A Delsarte–Yudin test of an eigenspace embedding of the folded 9-cube as a ground state of −r on S⁸

N = 256 classical particles lie on the unit sphere in ℝ⁹, and r is the chord between two. The energy E sums −r over all 32640 pairs, and E₀ is its minimum. The candidate is the vertices of the folded 9-cube, which is distance-regular with intersection array {9, 8, 7, 6; 1, 2, 3, 4}, projected on the eigenspace −7 of its adjacency matrix and normalized.

Bounds are rounded outwards (lower ones down, upper ones up). Unlike other decimals, differences from a bound (also as percentages) use its printed value, and shares of the slack are rounded so that they add up.

A vertex has 9, 36, 84, 126 others at graph distances 1, 2, 3, 4. The eigenvalue equation for the inner products t_i at distance i reads 9t₁ = −7, 1 + 8t₂ = −7t₁, 2t₁ + 7t₃ = −7t₂, 3t₂ + 6t₄ = −7t₃, so they are −7/9, 5/9, −1/3, 1/9. Their squares sum to 256/9 over all vertices, which confirms the dimension 256/(256/9) = 9.

With t = x·y = 1 − r²/2, a pair has f(t) = −(2 − 2t)^(1/2). The zonal polynomials of S⁸ are P₁ = t, P₂ = (9t² − 1)/8, P₃ = (11t³ − 3t)/8, P₄ = (143t⁴ − 66t² + 3)/80, P₅ = (39t⁵ − 26t³ + 3t)/16, P₆ = (221t⁶ − 195t⁴ + 39t² − 1)/64, P₇ = (323t⁷ − 357t⁵ + 105t³ − 7t)/64, … Decimals are calculated from unrounded values, and then rounded.
t | partners n | f | P₂ | P₃ | P₄ | P₅
−7/9 | 9 | −1.8856181 | 5/9 | −259/729 | 6317/32805 | −1477/19683
−1/3 | 84 | −1.6329932 | 0 | 2/27 | −13/405 | −1/81
1/9 | 126 | −1.3333333 | −1/9 | −29/729 | 181/6561 | 367/19683
5/9 | 36 | −0.94280904 | 2/9 | 20/729 | −1537/32805 | −895/19683
So E/N = ½ Σ n f = −178.04156. The candidate's structure factors S_k = 1 + Σ n P_k are S₁ = 0, S₂ = 0, S₃ = 0, S₄ = 6656/3645, S₅ = 0, S₆ = 57344/59049, S₇ = 0, so it's a 3-design. Any configuration's S_k are sums of squares, and for h = Σ c_k P_k,
2E/N = 256c₀ − h(1) + Σ n (f − h) + Σ_(k≥1) c_k S_k.
A bound needs h ≤ f and c₁, c₂, … ≥ 0.

Interpolating f at its own −7/9, −7/9, −1/3, −1/3, 1/9, 1/9, 5/9, 5/9 gives Newton coefficients −1.8856181, 0.53033009, 0.085670971, 0.029820027, 0.017413601, 0.012159425, 0.015223498, 0.021826427, and h = −1.3924546 + 0.73669678 P₁ + 0.18801516 P₂ + 0.091902552 P₃ + 0.05199649 P₄ + 0.028813692 P₅ + 0.013538624 P₆ + 0.004324741 P₇. It proves E₀/N ≥ −178.0957, and misses the candidate by (c₄S₄ + c₆S₆)/2 ≈ 0.054.

In an ideal 6-design, the 255 partners would have Σt = −1, Σt² = 247/9, Σt³ = −1, Σt⁴ = 223/33, Σt⁵ = −1, Σt⁶ = 851/429. Radau quadrature puts them at −1 and the roots of 11869t³ + 1221t² − 2739t − 111, that is at −1, −0.5154, −0.0401, 0.4526, with weights 0.49, 49, 138.56, 66.94. Let h touch f nearby. The divided differences of f at −1, −1/2, −1/2, 0, 0, 1/2, 1/2 start, order by order, with −2, 0.53589838, 0.082903769, 0.033744674, 0.018687605, 0.019104148, 0.023190697.
Newton's products expand as
t + 1 = 1 + P₁
(t + 1)(t + 1/2) = 11/18 + (3/2) P₁ + (8/9) P₂
(t + 1)(t + 1/2)² = 17/36 + (67/44) P₁ + (16/9) P₂ + (8/11) P₃
(t + 1)(t + 1/2)²t = 67/396 + (35/44) P₁ + (178/117) P₂ + (16/11) P₃ + (80/143) P₄
(t + 1)(t + 1/2)²t² = 35/396 + (255/572) P₁ + (122/117) P₂ + (46/33) P₃ + (160/143) P₄ + (16/39) P₅
(t + 1)(t + 1/2)²t²(t − 1/2) = 5/936 + (63/1144) P₁ + (23/117) P₂ + (5/11) P₃ + (140/221) P₄ + (8/13) P₅ + (64/221) P₆
So h = −1.392529 + 0.73629693 P₁ + 0.1865929 P₂ + 0.088894802 P₃ + 0.046520814 P₄ + 0.022108798 P₅ + 0.006715858 P₆. The slack f − h = (t + 1)(t + 1/2)²t²(t − 1/2)² f⁽⁷⁾(ξ)/5040 is nonnegative, like every derivative of f. Hence E₀/N ≥ (256c₀ − h(1))/2 ≈ (256 × (−1.392529) − (−0.3053989))/2, and
−178.0911 ≤ E₀/N ≤ −178.0415.

These bounds differ by 0.0496, which is 9.7% of the 0.512 saved over random positions. Of the slack, 1.7% comes from t = −7/9, 1.7% from t = −1/3, 2.0% from t = 1/9, 2.1% from t = 5/9, 85.9% from S₄ and 6.6% from S₆. The candidate is not a ground state: numerical descent reaches a verified E/N ≤ −178.0858, which is below the candidate's E/N by 0.0442, or 89% of the gap. So −178.0911 ≤ E₀/N ≤ −178.0858.

Lower degrees give −180.7 (degree 1, contacts at −0.004), −178.92 (degree 2, contacts at −1, 0.104), −178.21 (degree 3, contacts at −0.345, 0.312), −178.127 (degree 4, contacts at −1, −0.245, 0.372) and −178.093 (degree 5, contacts at −0.557, −0.065, 0.444).